Certifying the spin gap of a C₁₂H₁₂ non-Kekulé diradical with one pentagon in the Hubbard model

The molecule is C₁₂H₁₂, with the SMILES [CH2]C([CH2])=C1C=CC(C(=C)C=C)=C1. Its 12 carbons, numbered in that order, have one π orbital each, and the 12 bonds are 1–2–3, 4–5–6–7–8–9, 10–11, 2–4, 4–12, 7–12 and 8–10. The Hamiltonian is H = −t Σ hᵢⱼ + U Σ nᵢ↑nᵢ↓, where hᵢⱼ = Σσ (c†ᵢσ cⱼσ + h.c.) hops along a bond. Here t = 1 and U = 4, so energies are in units of t.

For 12 π electrons in this finite lattice model, E(S) is the lowest energy with total spin S. Which spin lies lowest, and by how much?

Bounds are rounded outwards (lower ones down, upper ones up). Gaps and ratios come from the rounded numbers.

The Hückel levels are −2.324, −1.856, −1.378, −0.777, −0.573, −0.367, 0, 0.613, 1.144, 1.358, 2.020 and 2.140, so 12 free electrons close a shell below a gap of 0.367. Atom by atom, the frontier orbitals are (0.20, 0.07, 0.20, −0.37, −0.31, 0.25, 0.41, −0.21, −0.57, 0.09, 0.24, 0.11) at −0.367 and (0.71, 0, −0.71, 0, 0, 0, 0, 0, 0, 0, 0, 0) at 0. The odd ring on atoms 4, 5, 6, 7 and 12 puts the graph outside Lieb's theorem. The table has the first four of the seven possible spins.

S | multiplets | free electrons | E(S) ≤ (Lanczos vector)
0 | 226,512 | −14.55 | −6.4257
1 | 382,239 | −14.18 | −6.4712
2 | 196,625 | −13.00 | −5.9272
3 | 44,044 | −11.08 | −5.0491

The trial states suggest Δ = E(0) − E(1) ≈ 0.0455, but a positive lower bound on Δ needs a lower bound on E(0) above −6.4712. We minimize ⟨H⟩ over moments for which ⟨A†B⟩ is a positive semidefinite matrix, and verify the dual solution in interval arithmetic. The sector enters as ⟨A†Z⟩ = 0 for Z = Σnᵢ − 12 and the total Sᶻ − S and S⁺, which annihilate a multiplet's top state. Moments are averaged over the symmetry (1↔3). Rung 0 draws A and B from 1, cᵢσ, nᵢ, nᵢ↑nᵢ↓, cᵢ↑cᵢ↓ and the spins Sᵢ, and each later rung adds a family, all together with adjoints, spin-rotated images and i ↔ j.

rung | added | moments | seconds | E(0) ≥ | E(1) ≥ | Δ ≥ | Δ ≤
0 | – | 413 and 758 | 0.8 | −14.0797 | −14.0705 | −7.6085 | 7.6448
1 | nᵢ↓cᵢ↑ on the 12 atoms | 580 and 1092 | 1.4 | −7.8110 | −7.5404 | −1.3398 | 1.1147
2 | Sᶻᵢcⱼ↑ + S⁻ᵢcⱼ↓ on the 12 bonds | 1189 and 2353 | 9.2 | −7.0638 | −6.9320 | −0.5926 | 0.5063
3 | c†ⱼ↓cᵢ↑cᵢ↓ on the 12 bonds | 2126 and 4284 | 44 | −7.0502 | −6.9172 | −0.5790 | 0.4915

No rung proves Δ > 0: the last leaves 0.6245 between the bounds on E(0), which is 14 times the expected gap. The differences of each rung's two lower bounds, −0.2706, −0.1318 and −0.1330 from rung 1 on, are only estimates, and rungs 1, 2 and 3 have the sign opposite to the trial states'.

Fixing Sᶻ = 0 alone could never prove this order, since the triplet has such a component too. At rung 1 the bound with no condition on the spin is −7.8110, against −7.8110 for S = 0.

Some uncertified moments at rung 3, beside the symmetry-averaged trial states', are:

moment | S = 0, optimum | S = 0, trial | S = 1, optimum | S = 1, trial
⟨Sᶻ₁⟩ | 0.000 | 0.000 | 0.283 | 0.358
⟨Sᶻ₂⟩ | 0.000 | 0.000 | −0.077 | −0.147
⟨Sᶻ₄⟩ | 0.000 | 0.000 | 0.080 | 0.227
⟨Sᶻ₅⟩ | 0.000 | 0.000 | 0.050 | −0.006
⟨Sᶻ₆⟩ | 0.000 | 0.000 | 0.067 | 0.059
⟨Sᶻ₇⟩ | 0.000 | 0.000 | 0.062 | 0.178
⟨Sᶻ₈⟩ | 0.000 | 0.000 | −0.008 | −0.075
⟨Sᶻ₉⟩ | 0.000 | 0.000 | 0.153 | 0.183
⟨h₁₂⟩ | 0.980 | 0.994 | 0.957 | 0.956
⟨h₂₄⟩ | 0.769 | 0.649 | 0.778 | 0.750
⟨h₄₅⟩ | 0.858 | 0.794 | 0.853 | 0.584
⟨h₄,₁₂⟩ | 0.949 | 1.118 | 0.919 | 0.941
⟨h₅₆⟩ | 1.049 | 0.852 | 1.058 | 1.313
⟨h₆₇⟩ | 0.876 | 1.089 | 0.846 | 0.538
⟨h₇₈⟩ | 0.810 | 0.792 | 0.815 | 0.780
⟨h₇,₁₂⟩ | 0.884 | 0.461 | 0.903 | 1.008
electrons per orbital at −0.777 | 1.627 | 1.562 | 1.621 | 1.619
electrons per orbital at −0.573 | 1.421 | 1.390 | 1.401 | 1.573
electrons per orbital at −0.367 | 1.256 | 1.290 | 1.222 | 1.095
electrons per orbital at 0.000 | 0.977 | 1.000 | 0.991 | 1.000

For other values of U the first rungs give these lower bounds on Δ.

U | E(1) ≤ | E(0) ≤ | difference | rung 1 | rung 2
1 | −11.577 | −11.641 | −0.064 | −0.456 | −0.218
2 | −9.441 | −9.369 | 0.072 | −0.837 | −0.364
8 | −3.700 | −3.682 | 0.018 | −1.368 | −0.563
16 | −1.927 | −1.919 | 0.008 | −0.921 | −0.334